Ground-state conditions on ⟨X⟩ for the transverse-field Ising ferromagnet on a four-coordinated tetragonal net, J = (−1, −1, −1), h = 2.5

Spins 1/2 with Pauli matrices X, Y, Z sit on an infinite four-coordinated tetragonal net. Its 3D cell has four sites (A1 to A4), and A1(1,0,0) is A1 shifted by (1,0,0) cells. Each cell's eight bonds form three symmetry classes:
class 1, J₁ = −1: A1–A1(1,0,0), A2–A2(0,1,0), A3–A3(0,1,0), A4–A4(1,0,0) (making chains)
class 2, J₂ = −1: A1–A4, A2–A3 (making dimers)
class 3, J₃ = −1: A1–A2, A3–A4(0,0,1) (making dimers)
H = Σ J ZᵢZⱼ − h Σ Xᵢ counts each bond once, with h = 2.5. Bound x, the mean of ⟨X⟩ over the sites, from both sides, for every periodic state that has the least energy per site, e.

Bounds and ranges are rounded outwards (lower ends down, upper ends up). Widths and percentages come from the printed numbers.

Let z₁, z₂, z₃ be the means of ⟨ZZ⟩ over each class and x that of ⟨X⟩ over the sites. Then e = −z₁ − 0.5 z₂ − 0.5 z₃ − 2.5 x. A ground state is stationary, ⟨[H, O]⟩ = 0 for any local O. It is also stable, ⟨P†[H, P]⟩ ≥ 0, as no local operator P can lower its energy (Bratteli–Kishimoto–Robinson). Both conditions are linear in the state, so they survive averaging over symmetries.

Call A1 site 0 and its neighbours A1(1,0,0), A1(−1,0,0), A4, A2 sites 1 to 4. Then
  [H, Z₀]/2i = 2.5 Y₀
  [H, Y₀]/2i = −2.5 Z₀ + X₀Z₁ + X₀Z₂ + X₀Z₃ + X₀Z₄
For P = aZ₀ + ibY₀, stability reads a²(2.5 x) + 2ab(2.5) + b²(2.5 x + 2z₁ + z₂ + z₃) ≥ 0 for all real a and b. So x > 0 and, since |⟨ZZ⟩| ≤ 1, the determinant gives 2.5 x² + 4x ≥ 2.5. That alone proves x ≥ 0.480.
Stationarity of Y₀Z₁, with equivalent strings merged, is
  x + 2.5 ⟨Y₀Y₁⟩ − 2.5 z₁ + ⟨X₀Z₁Z₂⟩ + ⟨X₀Z₁Z₃⟩ + ⟨X₀Z₁Z₄⟩ = 0.

Any state bounds e from above. These repeat a unit along the given cell vectors, perhaps with commuting or disjoint gates on top, so that interval arithmetic can evaluate them on the infinite lattice.
optimized unit | repeated by | e ≤
four unentangled spins | (1,0,0) (0,1,0) (0,0,1) | −2.7812
four spins with 8 commuting gates exp(−iθSᶻSᶻ), one a bond, in local axes | (1,0,0) (0,1,0) (0,0,1) | −2.7999
one 16-site cluster | (2,−2,0) (1,1,0) (0,0,1) | −2.7983
one 16-site cluster joined by four 4-site gates | (2,2,0) (1,−1,0) (0,1,1) | −2.8083

The matrix ⟨P†Q⟩ over any list of operators is positive semidefinite in every state. A ground state averaged over symmetries keeps its energy, so entries can be equated under translations and 16 point operations, and many vanish or coincide by spin symmetries and time reversal. Optimizing over the remaining entries, or moments, is a semidefinite program, whose dual certificate is verified in interval arithmetic. The list is centred on A1, with 1 included, and reach is the sum of an operator's sites' distances from the centre, in bonds. This positivity uses X, Y, Z to reach 2 (45); H's own bond strings to reach 3 (16); other Pauli strings on bonds to reach 1 (32); products of spins two steps apart to reach 2 (144). Stability uses X, Y, Z to reach 2 (45); bond strings to reach 1 (36). The equations come from those short products O of two listed operators whose commutator needs no new moment. Each row minimizes and maximizes x, and also e where no trial energy is assumed.
row | constraints | moments | equations | x | width, of the possible 2 | e | seconds for x
1 | positivity, and e at most the unentangled state's | 1141 | 0 | 0.520 to 0.877 | 18% | ≥ −2.8324 | 2
2 | positivity, and e at most the best trial state's | 1141 | 0 | 0.577 to 0.825 | 12% | ≥ −2.8324 | 2
3 | positivity and stationarity, with no trial state | 1141 | 30 | −0.925 to 0.925 | 93% | −2.8317 to 2.8317 | 2
4 | row 3, and stability for P on one site | 1141 | 30 | 0.617 to 0.925 | 15% | −2.8317 to −2.5137 | 2
5 | row 3, and stability for sums of one-site operators | 1244 | 63 | 0.632 to 0.916 | 14% | −2.8296 to −2.6338 | 3
6 | row 5, with bond strings in those sums | 1488 | 147 | 0.666 to 0.914 | 12% | −2.8286 to −2.6974 | 6
7 | row 6 without stationarity | 1488 | 0 | 0.663 to 0.919 | 13% | −2.8311 to −2.6920 | 5
8 | row 6, and e at most the best trial state's | 1488 | 147 | 0.666 to 0.761 | 4.8% | ≥ −2.8286 | 5
9 | row 8 with longer lists | 3496 | 168 | 0.670 to 0.722 | 2.6% | ≥ −2.8194 | 62

Row 9 takes X, Y, Z to reach 3 (117); three-spin products to reach 2 (162) for positivity. The trial energy alone (row 2) leaves a window of 0.248, stability and stationarity alone (row 6) leave 0.248, and together (row 8) they leave 0.095. With no wavefunction at all, the conditions prove e ≤ −2.6974, which is weaker than even the unentangled state.

The rows' certificates aren't printed. Row 9 gives the best lower bound on e, and a trial state the best upper one. So −2.8194 ≤ e ≤ −2.8083, which is 0.0271 to 0.0382 below the unentangled state's −2.7812. Quantum Monte Carlo on 1600 sites at temperature 1/10 gives an uncertified −2.8105 ± 0.0006.
The result is 0.670 ≤ x ≤ 0.722, from row 9. The unentangled state has 0.625, which is ruled out, and the best trial state has 0.670. Row 8 also bounds other symmetry-averaged means:
mean | proved range
z₁ | 0.452 to 0.575
z₂ | 0.452 to 0.576
z₃ | 0.442 to 0.575
ZZ on A1–A2(1,0,0) (2 steps apart) | 0.377 to 0.545
ZZ on A1–A4(1,0,0) (2 steps apart) | 0.396 to 0.548
ZZ on A1–A1(0,1,0) (3 steps apart) | 0.260 to 0.556

At other fields, row 6 needs no trial state to give:
h | x | e | width of e's range, relative to its lower end
1 | 0.252 to 0.746 | −2.1262 to −1.3109 | 38%
1.5 | 0.384 to 0.818 | −2.2873 to −1.7730 | 22%
2 | 0.521 to 0.874 | −2.5198 to −2.2328 | 11%
3 | 0.812 to 0.939 | −3.2150 to −3.1685 | 1.4%
3.5 | 0.916 to 0.956 | −3.6618 to −3.6457 | 0.44%
4.5 | 0.969 to 0.974 | −4.6169 to −4.6137 | 0.069%